A sum of squares for the transverse-field Ising model on a square pyramid

Each site has a spin ½ with Pauli matrices X, Y, Z, and a string is a product of these. Enclose the lowest eigenvalue E₀ of
  (a) H = −Z₁Z₂ − Z₁Z₄ − Z₁Z₅ − Z₂Z₃ − Z₂Z₅ − Z₃Z₄ − Z₃Z₅ − Z₄Z₅ − 2X₁ − 2X₂ − 2X₃ − 2X₄ − 3X₅
  (b) H = −3Z₁Z₂ − 3Z₁Z₄ − 3Z₁Z₅ − 3Z₂Z₃ − 3Z₂Z₅ − 3Z₃Z₄ − 3Z₃Z₅ − 3Z₄Z₅ − 4X₁ − 4X₂ − 4X₃ − 4X₄ − 4X₅

Bounds are rounded outwards (lower ones down, upper ones up). Unless stated otherwise, percentages come from the rounded numbers as printed.

(a) Giving each term its own lowest eigenvalue, E₀ ≥ −19. The aim is to write the energy as a constant plus squares A†A, whose means cannot be negative. H is unchanged by the site permutations (1 2 3 4) and (1 3). Average the ground state over the group that these generate, and write ≃ between operators that then have equal means. Then H ≃ −4Z₁Z₂ − 4Z₁Z₅ − 8X₁ − 3X₅. In A†A, two strings with real coefficients leave a cross term only if they commute, and a relative factor i reverses that. Take
  A₁ = 5 − 3X₄ − 3X₅ − 2iY₁Z₅ − 4iY₄Z₅ − 2iZ₂Y₅ − 2iZ₃Y₅ + 2iZ₄Y₅
    A₁†A₁ = 75 − 30X₄ − 30X₅ + 2X₄X₅ − 12Z₄Z₅ + 12Y₄Y₅ + 12Y₁Y₅ − 12Z₂Z₅ − 12Z₃Z₅ + 16Y₁Y₄ + 8Z₂Z₃ − 8Z₂Z₄ − 8Z₃Z₄ ≃ 75 − 30X₁ − 30X₅ + 2X₁X₅ − 36Z₁Z₅ + 24Y₁Y₅ + 16Y₁Y₂ − 8Z₁Z₃
  A₂ = 2Z₁ − 6Z₂ + 3Z₅ + Z₃ − iY₁ + 4iY₂ − 2iY₅
    A₂†A₂ = 71 − 24Z₁Z₂ + 12Z₁Z₅ + 4Z₁Z₃ − 4X₁ − 36Z₂Z₅ − 12Z₂Z₃ − 48X₂ + 6Z₃Z₅ − 12X₅ − 8Y₁Y₂ + 4Y₁Y₅ − 16Y₂Y₅ ≃ 71 − 36Z₁Z₂ − 18Z₁Z₅ + 4Z₁Z₃ − 52X₁ − 12X₅ − 8Y₁Y₂ − 12Y₁Y₅
Let W = A₁†A₁ + 2A₂†A₂, and compare it with the energy term by term:
operator | coefficient in W | in 18H
Z₁Z₂ | 2·(−36) = −72 | −72
Z₁Z₅ | −36 + 2·(−18) = −72 | −72
X₁ | −30 + 2·(−52) = −134 | −144
X₅ | −30 + 2·(−12) = −54 | −54
X₁X₅ | 2 | 0
Y₁Y₅ | 24 + 2·(−12) = 0 | 0
Y₁Y₂ | 16 + 2·(−8) = 0 | 0
Z₁Z₃ | −8 + 2·4 = 0 | 0
1 | 75 + 2·71 = 217 | 0
So 18H ≃ W − 217 − 10X₁ − 2X₁X₅. As ⟨W⟩ ≥ 0 and no string's mean exceeds 1 in size, E₀ ≥ (−217 − 10 − 2)/18 = −229/18 ≥ −12.7223.

For an upper bound, take these blocks side by side (unnormalized, with Z = 1 on ↑):
  |↑↑⟩ + 2|↑↓⟩ + 2|↓↑⟩ + 5|↓↓⟩ on sites 1 and 4, with ⟨X₁⟩ = ⟨X₄⟩ = 12/17, ⟨Z₁⟩ = ⟨Z₄⟩ = −12/17, ⟨Z₁Z₄⟩ = 9/17
  |↑↑↑⟩ + |↑↑↓⟩ + |↑↓↑⟩ + 2|↑↓↓⟩ + |↓↑↑⟩ + 2|↓↑↓⟩ + 2|↓↓↑⟩ + 5|↓↓↓⟩ on sites 2, 3 and 5, with ⟨X₂⟩ = ⟨X₃⟩ = ⟨X₅⟩ = 30/41, ⟨Z₂⟩ = ⟨Z₃⟩ = ⟨Z₅⟩ = −27/41, ⟨Z₂Z₃⟩ = ⟨Z₂Z₅⟩ = ⟨Z₃Z₅⟩ = 21/41
A term's mean is the product of its parts' means in the blocks. This gives ⟨H⟩ = −(−12/17)·(−27/41) − 9/17 − (−12/17)·(−27/41) − 21/41 − 21/41 − (−27/41)·(−12/17) − 21/41 − (−12/17)·(−27/41) − 2·(12/17) − 2·(30/41) − 2·(30/41) − 2·(12/17) − 3·(30/41) = −8274/697 ≤ −11.8708.

Hence −12.7223 ≤ E₀ ≤ −11.8708, a gap of 7.2% of the trial energy's depth below the spectrum's mean (at 0). Numerically (uncertified) E₀ ≈ −12.4207, so the upper bound has 65% of the slack. Of the unrounded lower bound's slack in the ground state, in shares rounded to add up, the squares in turn hold 36%, 19%, and the leftover terms 45%.

(b) Term by term, E₀ ≥ −44. Average as before. Then H ≃ −12Z₁Z₂ − 12Z₁Z₅ − 16X₁ − 4X₅. Take
  A₁ = 6Z₁Z₄ − 6Z₄Z₅ − 3iY₁Z₄ + 2iZ₄Y₅
    A₁†A₁ = 85 − 72Z₁Z₅ − 36X₁ − 24X₅ − 12Y₁Y₅
  A₂ = 10 − 4Z₂Z₃ − 4Z₃Z₄ − 6X₃ + 2iZ₁Y₅ − 2iZ₃Y₅ − Z₁Z₃
    A₂†A₂ = 177 − 80Z₂Z₃ − 80Z₃Z₄ − 120X₃ − 28Z₁Z₃ + 32Z₂Z₄ + 8Z₁Z₂ + 8Z₁Z₄ + 24Y₃Y₅ ≃ 177 − 144Z₁Z₂ − 120X₁ + 4Z₁Z₃ + 24Y₁Y₅
Let W = 2A₁†A₁ + A₂†A₂:
operator | in W | in 12H
Z₁Z₂ | −144 | −144
Z₁Z₅ | 2·(−72) = −144 | −144
X₁ | 2·(−36) − 120 = −192 | −192
X₅ | 2·(−24) = −48 | −48
Y₁Y₅ | 2·(−12) + 24 = 0 | 0
Z₁Z₃ | 4 | 0
1 | 2·85 + 177 = 347 | 0
So 12H ≃ W − 347 − 4Z₁Z₃. Thus E₀ ≥ (−347 − 4)/12 = −117/4 = −29.25.

For an upper bound, take these blocks side by side:
  |↑⟩ + 4|↓⟩ on site 1, with ⟨X₁⟩ = 8/17, ⟨Z₁⟩ = −15/17
  |↑⟩ + 4|↓⟩ on site 2, with ⟨X₂⟩ = 8/17, ⟨Z₂⟩ = −15/17
  |↑⟩ + 4|↓⟩ on site 3, with ⟨X₃⟩ = 8/17, ⟨Z₃⟩ = −15/17
  |↑⟩ + 4|↓⟩ on site 4, with ⟨X₄⟩ = 8/17, ⟨Z₄⟩ = −15/17
  |↑⟩ + 5|↓⟩ on site 5, with ⟨X₅⟩ = 5/13, ⟨Z₅⟩ = −12/13
This gives ⟨H⟩ = −3·(−15/17)·(−15/17) − 3·(−15/17)·(−15/17) − 3·(−15/17)·(−12/13) − 3·(−15/17)·(−15/17) − 3·(−15/17)·(−12/13) − 3·(−15/17)·(−15/17) − 3·(−15/17)·(−12/13) − 3·(−15/17)·(−12/13) − 4·(8/17) − 4·(8/17) − 4·(8/17) − 4·(8/17) − 4·(5/13) ≤ −28.1841.

Hence −29.25 ≤ E₀ ≤ −28.1841, a gap of 3.8% of the trial energy's depth below the spectrum's mean (at 0). Numerically E₀ ≈ −28.6003, so the lower bound has 61% of the slack. The squares hold 12%, 75%, and the leftover terms 13%.